The hyperfine ground state of an organic radical with 14 nuclei

A spin 1/2, S₁, has H = Σ A S₁·I (model values, MHz) with 4 × ¹⁹F (I = 1/2, A = 60), 2 × ²H (I = 1, A = 12), 2 × ¹⁹F (I = 1/2, A = 1) and 6 × ¹⁹F (I = 1/2, A = −50). Bound the lowest energy E₀.

Bounds are rounded outwards (lower ones down, upper ones up), term by term in the sums for δ. Errors come from the printed bounds.

E₀ is at least the sum of the minima of H's parts, and for spins a ≤ b a dot product lies between −a(b+1) and ab. Nucleus by nucleus, E₀ ≥ −4×60×(1/2)×(1/2 + 1) − 2×12×(1/2)×(1 + 1) − 2×1×(1/2)×(1/2 + 1) − 6×50×(1/2)×(1/2) = −280.5.

Call the groups' total spins S₂ to S₅. A star of bonds has no sign problem, so by Perron–Frobenius the ground state has each at its largest size, K = 4×1/2 = 2 for S₂, 2×1 = 2 for S₃, 2×1/2 = 1 for S₄ and 6×1/2 = 3 for S₅. Lieb–Mattis gives its total spin, S = |2 + 2 + 1 − 3 − 1/2| = 3/2. The collinear state gives E₀ ≤ −(1/2)×(60×2 + 12×2 + 1×1 + 50×3) = −147.5, and group by group E₀ ≥ −60×(1/2)×(2 + 1) − 12×(1/2)×(2 + 1) − 1×(1/2)×(1 + 1) − 50×(1/2)×3 = −184.

Slice the couplings into nested layers, each with one coupling to a sum of spins S(…):
  48 S₁·S₂ ≥ −48×(1/2)×(2 + 1) = −72
  11 S₁·S(2,3) ≥ −11×(1/2)×(4 + 1) = −27.5
  S₁·S(2,3,4) ≥ −1×(1/2)×(5 + 1) = −3
  −50 S₁·S₅ ≥ −50×(1/2)×3 = −75
So E₀ ≥ −177.5.

The negative couplings give at least −75, and the positive ones can be treated better. For spin 1/2 and A > 0 the ground state has every group up and the central spin down, mixed with single flip-flops. Its energy is −ΣAK/2 − δ, where the secular equation reads δ = Σ A²K/(2ΣAK + 2δ − A). Here 2ΣAK = 290 and A²K = 60²×2 = 7200, 12²×2 = 288, 1²×1 = 1. The right side falls with δ, so upper and lower bounds alternate, starting from half the largest A:
  δ ≤ 30 gives δ ≥ 7200/290 + 288/338 + 1/349 ≥ 24.82 + 0.85 + 0.002 = 25.672
  δ ≥ 25.672 gives δ ≤ 7200/281.344 + 288/329.344 + 1/340.344 ≤ 25.6 + 0.88 + 0.003 = 26.483
  δ ≤ 26.483 gives δ ≥ 7200/282.966 + 288/330.966 + 1/341.966 ≥ 25.444 + 0.87 + 0.002 = 26.316
  δ ≥ 26.316 gives δ ≤ 7200/282.632 + 288/330.632 + 1/341.632 ≤ 25.475 + 0.872 + 0.003 = 26.35
So E₀ ≥ −75 − (290/4 + 26.35) = −173.85.

From above, couple spins of sizes a and b to c (a ⊗ b → c), step by step. In a coupled state Sᵢ acts as gᵢS(X) (projection theorem), with g = 1 at first. Joining X to Y adds the energy G times the product S(X)·S(Y), where G = Σ A gᵢgⱼ over the bonds between them:
  Align S(1,5) to 7/2: g = 1/7 for spin 1/2 and 6/7 for spin 3, inner bonds −50×1.5 = −75.
  S(1,5) with S₂, 7/2 ⊗ 2 → 3/2: product (3.75 − 15.75 − 6)/2 = −9, G = 60×(1/7) = 60/7, energy −540/7; g scales by (15.75 − 9)/3.75 = 9/5 and −4/5.
  S(1,2,5) with S₃, 3/2 ⊗ 2 → 1/2: product (0.75 − 3.75 − 6)/2 = −4.5, G = 12×(9/35) = 108/35, energy −486/35; g scales by (3.75 − 4.5)/0.75 = −1 and 2.
  S(1,2,3,5) with S₄, 1/2 ⊗ 1 → 3/2: product (3.75 − 0.75 − 2)/2 = 0.5, G = 1×(−9/35) = −9/35, energy −9/70.
So E₀ ≤ −75 − 540/7 − 486/35 − 9/70 = −11631/70, with S = 3/2.

Diagonalizing 120 states certifies −169.71 ≤ E₀ ≤ −169.70 MHz. Measured from the upper end, and relative to the 22.2 that it gains below the collinear state, the errors are 499% for nuclei, 64% for groups, 35% for layers, 19% for δ and 16% for the coupled state. At total Sᶻ = 3/2, ⟨Sᶻ⟩ ≈ −0.176 for S₁, 0.760 for S₂, 1.122 for S₃, 0.990 for S₄ and −1.195 for S₅, which add up to it apart from rounding.